Stacking of close-packed layers, with J₁, J₂, J₃, J₄ and J₅

An infinite stack of close-packed layers has each layer in position A, B or C, unlike the one below. Let σᵢ = +1 if the step to layer i is A→B, B→C or C→A, and −1 otherwise. The energy is the sum over i of w = −J₁σᵢ₋₁σᵢ − J₂σᵢ₋₂σᵢ − J₃σᵢ₋₃σᵢ − J₄σᵢ₋₄σᵢ − J₅σᵢ₋₅σᵢ. Bound the least energy per layer, E₀, over all sequences, for (J₁, J₂, J₃, J₄, J₅) = (−2, −2, −1, −2, −1), (3, −4, 2, −3, 1) and (2, −1, 2, −1, −2).

Call a layer h if its two neighbours have the same position, and c otherwise. Then σ changes sign exactly at the h layers, so the letters fix every term. A sequence is a walk v → v′ on 16 states, the last four symbols, and w(x) is the cost of appending x. For any function u, u(v′) − u(v) telescopes, so E₀ ≥ min [w + u(v′) − u(v)] over all steps. Any cycle's mean cost is an upper bound, and the best u reaches the minimum mean cycle.

For (−2, −2, −1, −2, −1), no step is cheaper than appending h to cccc, so E₀ ≥ −2 − 2 − 1 − 2 − 1 = −8.

v | w(c) | w(h)
cccc | 8 | −8
ccch | −4 | 4
cchc | 0 | 0
cchh | 4 | −4
chcc | 2 | −2
chch | 2 | −2
chhc | 6 | −6
chhh | −2 | 2
hccc | 6 | −6
hcch | −2 | 2
hchc | 2 | −2
hchh | 2 | −2
hhcc | 4 | −4
hhch | 0 | 0
hhhc | 4 | −4
hhhh | 0 | 0

Write the state as abde, with c = +1 and h = −1. A linear program finds the best polynomial u of each degree.
Karp's algorithm finds the cycle (ccch) = 8H, which gives E₀ ≤ −2. Gaps are relative to the full range of the energy per layer, from the minimum to the maximum mean cycle, 10.
Degree 1, 4 coefficients: u = −a − 2d − 2e gives E₀ ≥ −4, a gap of 20%.
Degree 2, 10 coefficients: u = (2ad + 2be − 11a − 20b − 22d − 24e − 4ab − 12bd − 14de)/13 gives E₀ ≥ −32/13, a gap of 4.6%.
Degree 3, 14 coefficients: u = (ad + ae + be + ade − 10a − 17b − 20d − 20e − 2ab − 11bd − 12de − 2abd − 3bde)/11 gives E₀ ≥ −24/11, a gap of 1.8%.
Degree 4, 15 coefficients: u = (ade − b − 2d − 2e − ab − 2bd − 3de − 2abde)/2 gives E₀ ≥ −2. Then no excess Δ = w + u(v′) − u(v) + 2 is negative:

v | u | Δ(c) | Δ(h)
cccc | −6 | 10 | 0
ccch | 0 | 0 | 6
cchc | 2 | 0 | 2
cchh | 0 | 6 | 0
chcc | 0 | 0 | 0
chch | 2 | 4 | 0
chhc | 0 | 4 | 0
chhh | 2 | 0 | 0
hccc | −4 | 6 | 0
hcch | 0 | 2 | 4
hchc | 2 | 2 | 0
hchh | 2 | 2 | 0
hhcc | −4 | 6 | 2
hhch | 4 | 0 | 0
hhhc | 2 | 0 | 0
hhhh | −2 | 6 | 2

Δ vanishes along ccch → cchc → chcc → hccc → ccch, which repeats (ccch), the polytype 8H with layers ABCABACB, so E₀ = (J₃ + 2J₄ + J₅ − J₁)/2 = −2. Other cycles, such as (chhh) = 8H and (chchhh) = 6H, have no excess either. In all, 11 steps on 10 states lie on such cycles. The largest eigenvalue of their adjacency matrix is the root 1.1510 of x⁶ − x² − 1, whose logarithm, 0.141, is the residual entropy per layer. Now vary J₅ alone. As E₀ is concave, certificates at the crossings and limits (not shown) prove the whole table.

a ground state | E₀ | range
(chchh) = 10H | (5J₅ − 3)/5 | J₅ ≤ −9/5
(ccch) = 8H | (J₅ − 3)/2 | −9/5 ≤ J₅ ≤ −1
(chhh) = 8H | (−5 − J₅)/2 | −1 ≤ J₅ ≤ 7/5
(chhhh) = 15R | (−9 − 5J₅)/5 | J₅ ≥ 7/5

For (3, −4, 2, −3, 1), no step is cheaper than appending c to hhhh, so E₀ ≥ −3 − 4 − 2 − 3 − 1 = −13.

v | w(c) | w(h)
cccc | 1 | −1
ccch | −7 | 7
cchc | 1 | −1
cchh | −7 | 7
chcc | −3 | 3
chch | −3 | 3
chhc | 5 | −5
chhh | −11 | 11
hccc | 3 | −3
hcch | −9 | 9
hchc | −1 | 1
hchh | −5 | 5
hhcc | −5 | 5
hhch | −1 | 1
hhhc | 7 | −7
hhhh | −13 | 13

Karp's algorithm finds the cycle (chh) = 9R, which gives E₀ ≤ −3. Gaps are relative to the full range, 16.
Degree 1, 4 coefficients: u = a + 3d + 3e gives E₀ ≥ −7, a gap of 25%.
Degree 2, 10 coefficients: u = (5a + 23b + 31d + 35e − 4ab + 4ad − 24bd + 4be − 28de)/13 gives E₀ ≥ −51/13, a gap of 5.8%.
Degree 3, 14 coefficients: u = (7a + 15b + 21d + 23e − 2ab + 4ad + 2ae − 20bd + 2be − 24de + 2abd − 2ade + 12bde)/11 gives E₀ ≥ −37/11, a gap of 2.3%.
Degree 4, 15 coefficients: u = b + 2d + 2e − ab − 2bd − 3de − ade − abde gives E₀ ≥ −3. Then no excess Δ = w + u(v′) − u(v) + 3 is negative:

v | u | Δ(c) | Δ(h)
cccc | −3 | 4 | 8
ccch | 3 | 0 | 0
cchc | 7 | 0 | 0
cchh | −7 | 4 | 8
chcc | 3 | 0 | 4
chch | 5 | 0 | 0
chhc | 1 | 8 | 0
chhh | −9 | 0 | 12
hccc | 3 | 0 | 0
hcch | 1 | 0 | 4
hchc | 5 | 0 | 4
hchh | −1 | 0 | 0
hhcc | 1 | 0 | 8
hhch | 3 | 4 | 0
hhhc | −1 | 12 | 0
hhhh | −11 | 0 | 16

Δ vanishes along hchh → chhc → hhch → hchh, which repeats (chh), the polytype 9R with layers ABCBCACAB, so E₀ = (J₁ + J₂ − 3J₃ + J₄ + J₅)/3 = −3. Other cycles, such as (ccch) = 8H, (chhh) = 8H and (ccchch) = 18R, have no excess either. In all, 13 steps on 11 states lie on such cycles. The largest eigenvalue of their adjacency matrix is the root 1.2207 of x⁴ − x − 1, whose logarithm, 0.199, is the residual entropy per layer. Now vary J₂ alone.

a ground state | E₀ | range
(ch) = 4H | 3 + J₂ | J₂ ≤ −7
(chh) = 9R | (J₂ − 5)/3 | −7 ≤ J₂ ≤ −4
(ccch) = 8H | −3 | −4 ≤ J₂ ≤ 0
(c) = 3C | −3 − J₂ | J₂ ≥ 0

For (2, −1, 2, −1, −2), no step is cheaper than appending c to chhh, so E₀ ≥ −2 − 1 − 2 − 1 − 2 = −8.

v | w(c) | w(h)
cccc | 0 | 0
ccch | −4 | 4
cchc | −2 | 2
cchh | −2 | 2
chcc | −6 | 6
chch | 2 | −2
chhc | 4 | −4
chhh | −8 | 8
hccc | −4 | 4
hcch | 0 | 0
hchc | 2 | −2
hchh | −6 | 6
hhcc | −2 | 2
hhch | −2 | 2
hhhc | 0 | 0
hhhh | −4 | 4

Karp's algorithm finds the cycle (cccch) = 10H, which gives E₀ ≤ −16/5. Gaps are relative to the full range, 36/5.
Degree 1, 4 coefficients: u = b + 2d + 2e gives E₀ ≥ −4, a gap of 11%.
Degree 2, 10 coefficients: u = (3b + 9d + 12e + 9ab − 3ad + 4bd)/8 gives E₀ ≥ −7/2, a gap of 4.2%.
Degree 3, 14 coefficients: u = (2b + 5d + 7e + 6ab + ae + 4bd − 2a − 3abd)/5 gives E₀ ≥ −16/5. Then no excess Δ = w + u(v′) − u(v) + 16/5 is negative:

v | u | Δ(c) | Δ(h)
cccc | 4 | 16/5 | 0
ccch | 4/5 | 0 | 24/5
cchc | 8/5 | 0 | 4/5
cchh | −8/5 | 8/5 | 12/5
chcc | 2/5 | 0 | 48/5
chch | −14/5 | 32/5 | 0
chhc | −6/5 | 52/5 | 0
chhh | −22/5 | 12/5 | 16
hccc | 16/5 | 0 | 24/5
hcch | 4/5 | 4 | 4/5
hchc | −8/5 | 36/5 | 0
hchh | −4 | 0 | 44/5
hhcc | 2 | 12/5 | 4
hhch | −2/5 | 0 | 8/5
hhhc | 14/5 | 12/5 | 0
hhhh | 2/5 | 8/5 | 36/5

Δ vanishes along ccch → cchc → chcc → hccc → cccc → ccch, which repeats (cccch), the polytype 10H with layers ABCABCBACB, so E₀ = (J₃ + 3J₄ + 5J₅ − 3J₁ − J₂)/5 = −16/5. The only other such cycle, (chchh) = 10H, shares no state with it, so there is no residual entropy. Now vary J₄ alone.

a ground state | E₀ | range
(ccch) = 8H | J₄ − 1 | J₄ ≤ −4
(cccch) = 10H | (3J₄ − 13)/5 | −4 ≤ J₄ ≤ −1
(chchh) = 10H | (−17 − J₄)/5 | −1 ≤ J₄ ≤ 3
(c) = 3C | −1 − J₄ | J₄ ≥ 3